Temple's inequality by Wick ordering in two dimensions

(a) A particle in two dimensions has H = −∇² + V with V = x⁴/4 + y⁴/5 + x² + xy/2 (ħ²/2m = 1). E₀ is its lowest energy. Enclose E₀ from the mean and variance of H in a Gaussian.
(b) As in (a), with V = x⁴/4 + y⁴/4 + x² + xy/2.
(c) As in (a), with V = x⁴/4 + y⁴/2 + x² + xy/2.

Bounds are rounded outwards (lower ones down, upper ones up), and energy variances are rounded up. Gaps and percentages come from the rounded numbers as printed.

(a) The ground state is unchanged by every reversal of coordinates that keeps V; let E₁ be the next such level. With V₀ = x² + y²,
  V − V₀ = (1/4)(x² − 2y²/5)² + (4/25)(y² − 25/8)² + (1/5)(xy + 5/4)² − 15/8
V₀'s first such excited state is the one that grows as x² times its Gaussian, at 1 + 1 + 2 + 2 = 6, so E₁ ≥ 6 − 15/8 = 33/8 = ρ. If E₁ ≥ ρ, then (H − E₀)(H − ρ) ≥ 0, so a state of mean energy η < ρ and variance σ² gives Temple's bounds η − σ²/(ρ − η) ≤ E₀ ≤ η.

If a Gaussian φ² gives x the variance α, the Wick powers :x²: = x² − α, :x³: = x³ − 3αx and :x⁴: = x⁴ − 6αx² + 3α² are orthogonal, with ⟨(:xⁿ:)²⟩ = n!αⁿ. Mixed powers are their products. In them, the constant term of Hφ/φ is η and the rest gives σ².

Take φ = e^(−x²/2 − y²/2), with variances (1/2, 1/2). Then
  Hφ/φ = x⁴/4 + y⁴/5 + xy/2 − y² + 2
    = (1/4):x⁴: + (1/5):y⁴: + (3/4):x²: + (1/2):xy: − (2/5):y²: + 147/80
  σ² = (1/4)²(3/2) + (1/5)²(3/2) + (3/4)²(1/2) + (1/2)²(1/4) + (2/5)²(1/2) ≤ 0.578
with 49% of that from :x²:. So η = 147/80 and E₀ ≥ 147/80 − 0.578/(33/8 − 147/80) > 1.584.

Take φ = e^(−5x²/8 − y²/2), with variances (2/5, 1/2). Then
  Hφ/φ = x⁴/4 + y⁴/5 − 9x²/16 + xy/2 − y² + 9/4
    = (1/4):x⁴: + (1/5):y⁴: + (3/80):x²: + (1/2):xy: − (2/5):y²: + 359/200
  σ² = (1/4)²(384/625) + (1/5)²(3/2) + (3/80)²(8/25) + (1/2)²(1/5) + (2/5)²(1/2) ≤ 0.229
with 35% of that from :y²:. So η = 359/200 and E₀ ≥ 359/200 − 0.229/(33/8 − 359/200) = 79067/46600 > 1.696.

So 1.696 ≤ E₀ ≤ 1.795, a gap of 5.7% of the zero-point energy (1.75). Numerically (uncertified) E₀ ≈ 1.7468. On the same scale the lower bounds 1.584 and 1.696 miss it by 9.3% and 2.9%, and the upper bounds 1.838 and 1.795 by 5.2% and 2.8%.

(b) With V₀ = x² + y²,
  V − V₀ = (1/4)(x² − y²/2)² + (3/16)(y² − 8/3)² + (1/4)(xy + 1)² − 19/12
V₀'s first such excited state is the one that grows as x² times its Gaussian, at 1 + 1 + 2 + 2 = 6, so E₁ ≥ 6 − 19/12 > 22/5 = ρ.

Take φ = e^(−x²/2 − y²/2), with variances (1/2, 1/2). Then
  Hφ/φ = x⁴/4 + y⁴/4 + xy/2 − y² + 2
    = (1/4):x⁴: + (1/4):y⁴: + (3/4):x²: + (1/2):xy: − (1/4):y²: + 15/8
  σ² = (1/4)²(3/2) + (1/4)²(3/2) + (3/4)²(1/2) + (1/2)²(1/4) + (1/4)²(1/2) ≤ 0.563
with 50% of that from :x²:. So η = 15/8 and E₀ ≥ 15/8 − 0.563/(22/5 − 15/8) = 33371/20200 > 1.652.

Take φ = e^(−2x²/3 − y²/2), with variances (3/8, 1/2). Then
  Hφ/φ = x⁴/4 + y⁴/4 − 7x²/9 + xy/2 − y² + 7/3
    = (1/4):x⁴: + (1/4):y⁴: − (31/144):x²: + (1/2):xy: − (1/4):y²: + 1409/768
  σ² = (1/4)²(243/512) + (1/4)²(3/2) + (31/144)²(9/32) + (1/2)²(3/16) + (1/4)²(1/2) ≤ 0.215
with 44% of that from :y⁴:. So η = 1409/768 and E₀ ≥ 1409/768 − 0.215/(22/5 − 1409/768) > 1.750.

So 1.750 ≤ E₀ ≤ 1.835, a gap of 4.7% of the zero-point energy (1.80). Numerically (uncertified) E₀ ≈ 1.7962. On the same scale the lower bounds 1.652 and 1.750 miss it by 8.0% and 2.6%, and the upper bounds 1.875 and 1.835 by 4.4% and 2.2%.

(c) With V₀ = x² + y²,
  V − V₀ = (1/4)(x² − 2y²/3)² + (7/18)(y² − 9/7)² + (1/3)(xy + 3/4)² − 93/112
V₀'s first such excited state is the one that grows as x² times its Gaussian, at 1 + 1 + 2 + 2 = 6, so E₁ ≥ 6 − 93/112 > 51/10 = ρ.

Take φ = e^(−x²/2 − y²/2), with variances (1/2, 1/2). Then
  Hφ/φ = x⁴/4 + y⁴/2 + xy/2 − y² + 2
    = (1/4):x⁴: + (1/2):y⁴: + (3/4):x²: + (1/2):xy: + (1/2):y²: + 33/16
  σ² = (1/4)²(3/2) + (1/2)²(3/2) + (3/4)²(1/2) + (1/2)²(1/4) + (1/2)²(1/2) ≤ 0.938
with 40% of that from :y⁴:. So η = 33/16 and E₀ ≥ 33/16 − 0.938/(51/10 − 33/16) > 1.753.

Take φ = e^(−2x²/3 − 2y²/3), with variances (3/8, 3/8). Then
  Hφ/φ = x⁴/4 + y⁴/2 − 7x²/9 + xy/2 − 16y²/9 + 8/3
    = (1/4):x⁴: + (1/2):y⁴: − (31/144):x²: + (1/2):xy: − (47/72):y²: + 1555/768
  σ² = (1/4)²(243/512) + (1/2)²(243/512) + (31/144)²(9/32) + (1/2)²(9/64) + (47/72)²(9/32) ≤ 0.317
with 38% of that from :y²:. So η = 1555/768 and E₀ ≥ 1555/768 − 0.317/(51/10 − 1555/768) > 1.921.

So 1.921 ≤ E₀ ≤ 2.025, a gap of 5.3% of the zero-point energy (1.98). Numerically (uncertified) E₀ ≈ 1.9737. On the same scale the lower bounds 1.753 and 1.921 miss it by 11% and 2.7%, and the upper bounds 2.063 and 2.025 by 4.5% and 2.6%.